Random springs in a harmonic Laves graph: the zero-point energy

Atoms of mass 1 on the infinite Laves graph (the cubic (10,3)-a net) have one displacement x each. A site has 3 neighbours. A bond costs ½K(x_i − x_j)², with K = 1, and each site has a tether x². Independently, with probability 1/5, each bond has its stiffness multiplied by 1/9.
Bound the quantum ground-state energy per atom, e, with ħ = 1.

Bounds and ranges, including those in percent, are rounded outwards (lower ends down, upper ends up). Gaps and other percentages come from the printed bounds.

Let ξ = 1 or 1/9 be the factor on a bond's stiffness, so that ξ_k = ⟨ξᵏ⟩ = 37/45, 65/81, 2917/3645, 5249/6561. With D the force-constant matrix in mass-weighted coordinates, e = ½ tr √D per atom. This is 1.100062 to 1.100063 if every ξ = 1, and 0.763110 to 0.763111 if every ξ = 1/9. It is jointly concave in the ξ's and, as a trace norm, jointly convex in their square roots. By Jensen's inequality, the uniform crystal with ξ = 37/45 gives e ≤ 1.0426, and that with ξ = 169/225 = ⟨√ξ⟩² gives e ≥ 1.0184. Raising one ξ lowers D^(−1/2), and with it the slope of e in any other, so e is also concave in the probability. Two pure domains thus give e ≥ 4/5 × 1.100062 + 1/5 × 0.763110 ≥ 1.0326.

At most μ₀ = 1 mode per atom can have ω > 0. The moments μ_k = tr Dᵏ per atom are sums over closed walks on the springs. Staying on one has the weight K(1/m_i + 1/m_j), and stepping to another at the same atom ±K/m (a tether is a spring with one end fixed). Using one bond j times brings a factor ξ_j:
μ₁ = 2 + 3ξ₁ = 67/15
μ₂ = 4 + 12ξ₁ + 6ξ₂ + 6ξ₁² = 5116/225
μ₃ = 8 + 36ξ₁ + 36ξ₂ + 36ξ₁² + 12ξ₃ + 36ξ₁ξ₂ + 6ξ₁³ = 143458/1125
μ₄ = 16 + 96ξ₁ + 144ξ₂ + 144ξ₁² + 96ξ₃ + 288ξ₁ξ₂ + 48ξ₁³ + 24ξ₄ + 96ξ₁ξ₃ + 54ξ₂² + 84ξ₁²ξ₂ ≈ 764.0859

Now 2e sums ω over the modes, and μ_k sums ω²ᵏ. By Hölder's inequality, e ≤ ½√(μ₀μ₁) ≤ 1.0568 and e ≥ ½√(μ₁³/μ₂) ≥ 0.9898. Polynomials that are nonnegative for ω ≥ 0 and have no odd power beyond ω, summed over the modes, do better:
(ω − 2)²(ω − 2.5)²(ω² + 9ω + 25.25) = ω⁶ − 25.5ω⁴ + 383.8125ω² − 911.25ω + 631.25 ≥ 0, so 1822.5e ≤ 631.25μ₀ + 383.8125μ₁ − 25.5μ₂ + μ₃, or e ≤ 1.0389.
ω(ω − 2)²(ω − 2.5)²(404ω³ + 3636ω² + 11821ω + 14580) = 404ω⁸ − 8682ω⁶ + 72845.25ω⁴ − 360575ω² + 364500ω ≥ 0, so 729000e ≥ 360575μ₁ − 72845.25μ₂ + 8682μ₃ − 404μ₄, or e ≥ 1.0324.

Such polynomials with n double roots need the moments up to μ_2n, and the best roots are Gauss nodes. The moments are exact, from an expansion in the fluctuations of ξ with the listed number of terms.
n | μ_2n/μ_(2n−1) | terms | e ≥ | e ≤ | gap/upper bound | seconds from n − 1 to n
2 | 5.99 | 61 | 1.0339 | 1.0383 | 0.42% | 0.002
3 | 6.46 | 326 | 1.03736 | 1.03770 | 0.033% | 0.004
4 | 6.71 | 1676 | 1.037635 | 1.037664 | 0.0028% | 0.008
5 | 6.87 | 8461 | 1.037658 | 1.037662 | 0.00039% | 0.03
In all, 1.037658 ≤ e ≤ 1.037662.

The random mixture lies 0.482% to 0.484% above two pure domains. At other probabilities, with n = 7:
probability | μ₁ | μ₂ | e ≥ | e ≤ | excess over domains
0.1 | 71/15 | 17092/675 | 1.069160 | 1.069161 | 0.261% to 0.263%
0.25 | 13/3 | 580/27 | 1.021684 | 1.021685 | 0.576% to 0.577%
0.5 | 11/3 | 140/9 | 0.939476 | 0.939477 | 0.846% to 0.848%
0.75 | 3 | 92/9 | 0.853311 | 0.853312 | 0.703% to 0.704%
0.9 | 2.6 | 548/75 | 0.799678 | 0.799679 | 0.360% to 0.361%